11 repelling beads joined by 14 springs

Classical beads a to k move in three dimensions. Each of the springs ab, bc, bd, bk, cd, ci, cj, de, ef, ei, ej, fg, fh, fi has the energy r²/2, and each of the 55 pairs of beads adds 1/r, r being their distance. Springs can cross. Enclose the lowest energy E₀.

Bounds are rounded outwards (lower ones down, upper ones up), the best c down, and energies in other dimensions up. Unless stated otherwise, gaps come from the printed bounds.

For any w > 0, 1/r ≥ m(w) − wr²/2 with m = (3/2)w^(1/3), and equality at w = 1/r³. Giving each pair a weight w leaves Σ m(w) plus a quadratic form in the positions, with the matrix Ω = L − L(w), where L is the springs' graph Laplacian and L(w) that of the weights. So Ω ⪰ 0 proves E₀ ≥ Σ m(w).

Equal weights. The degrees are 1, 4, 4, 3, 4, 4, 1, 1, 3, 2, 1, and det(λ − L) = λ(λ − 1)²(λ − 5)(λ³ − 9λ² + 20λ − 11)(λ⁴ − 12λ³ + 47λ² − 65λ + 17). Its lowest nonzero root, 0.3366, must cover the eigenvalue 11w of L(w), so w = 0.0306 and E₀ ≥ 25.80.

Paths. There are 14, 20, 13, 4, 4 pairs at graph distances D = 1, 2, 3, 4, 5. Try w = c/D³. By Cauchy–Schwarz a pair's r² is at most D times the sum of r² along a shortest path, so it loads each spring there by c/D², shared equally among such paths. The loads, divided by c, are
bc ef: 1 + 4/4 + (9/2)/9 + 2/16 + 2/25 = 2.705
ci de: 1 + (10/3)/4 + (9/2)/9 + 2/16 + 2/25 = 2.5383
bd fi: 1 + 3/4 + (5/2)/9 + 2/16 + 2/25 = 2.2328
ab bk fg fh: 1 + 3/4 + 3/9 + 1/16 + 2/25 = 2.2258
cj ej: 1 + (7/3)/4 + 2/9 = 1.8056
cd ei: 1 + (4/3)/4 = 1.3333
Loads up to 1 keep Ω ⪰ 0, so c ≈ 0.3697. The unrounded c gives m ≈ 1.0766, 0.5383, 0.3589, 0.2691, 0.2153 and E₀ ≥ 32.44. Testing Ω directly allows c = 0.444, for 34.48.

Free weights. E is convex in the Gram matrix of the beads, so its minimum in 10 dimensions is easy to find, and its unrounded distances give the best w, here rounded down.
pairs | D | r | w | m | r in 3D
ab bk fg fh | 1 | 1.330 | 0.425 | 1.1278 | 1.33
bc ef | 1 | 1.490 | 0.302 | 1.0064 | 1.49
bd fi | 1 | 1.325 | 0.429 | 1.1313 | 1.33
cd ei | 1 | 0.988 | 1.03 | 1.5149 | 0.99
ci de | 1 | 1.517 | 0.286 | 0.9883 | 1.52
cj ej | 1 | 1.232 | 0.534 | 1.2169 | 1.23
ac ck eg eh | 2 | 2.615 | 0.0559 | 0.5735 | 2.58–2.65
ad dk gi hi | 2 | 2.446 | 0.0683 | 0.6131 | 2.41–2.49
ak gh | 2 | 1.743 | 0.188 | 0.8593 | 1.73
be cf | 2 | 2.734 | 0.0489 | 0.5485 | 2.74
bi df | 2 | 2.884 | 0.0417 | 0.5202 | 2.89
bj fj | 2 | 2.465 | 0.0667 | 0.6083 | 2.46
ce | 2 | 1.493 | 0.3 | 1.0041 | 1.49
di | 2 | 1.921 | 0.141 | 0.7807 | 1.92
dj ij | 2 | 1.681 | 0.21 | 0.8916 | 1.68
ae cg ch ek | 3 | 3.836 | 0.0177 | 0.3909 | 3.82–3.87
ai dg dh ik | 3 | 3.959 | 0.0161 | 0.3788 | 3.80–4.12
aj gj hj jk | 3 | 3.512 | 0.023 | 0.4266 | 3.31–3.70
bf | 3 | 4.056 | 0.0149 | 0.3691 | 4.06
af bg bh fk | 4 | 5.123 | 0.00743 | 0.2927 | 5.02–5.24
ag ah gk hk | 5 | 6.160 | 0.00427 | 0.2434 | 5.87–6.40
Ω has the diagonal 0.19, 2.232, 1.352, 0.694, 1.352, 2.232, 0.19, 0.19, 0.694, 0.287, 0.19, and exact elimination finds only the positive pivots 0.190, 0.492, 0.767, 0.209, 0.177, 0.639, 0.003, 0.003, 0.003, 0.0008. So E₀ ≥ 36.912. Weights of 14 digits (0.01 s) give 36.933, and with the best of 150 descents in 3D,
36.933 ≤ E₀ ≤ 36.944.

Relative to the upper bound, the gap is 30% with equal weights, 12% with paths, 6.7% with the best c and 0.030% with free weights. The relaxed optimum spans 5 dimensions (numerically), with Σx² = 46.8, 2.20, 1.52, 1.52, 0.818 along its principal axes. The trial has Σx² = 47.1, 4.12, 1.80. Of the gap, from unrounded values, 0.3% is the quadratic form Ω, and the tangents lose 99.7%, led by the rows of aj (50.3%), ai (24.2%) and ag (8.9%). The best energies found in 1D (54.307) and in 2D (37.284) obey the same bound.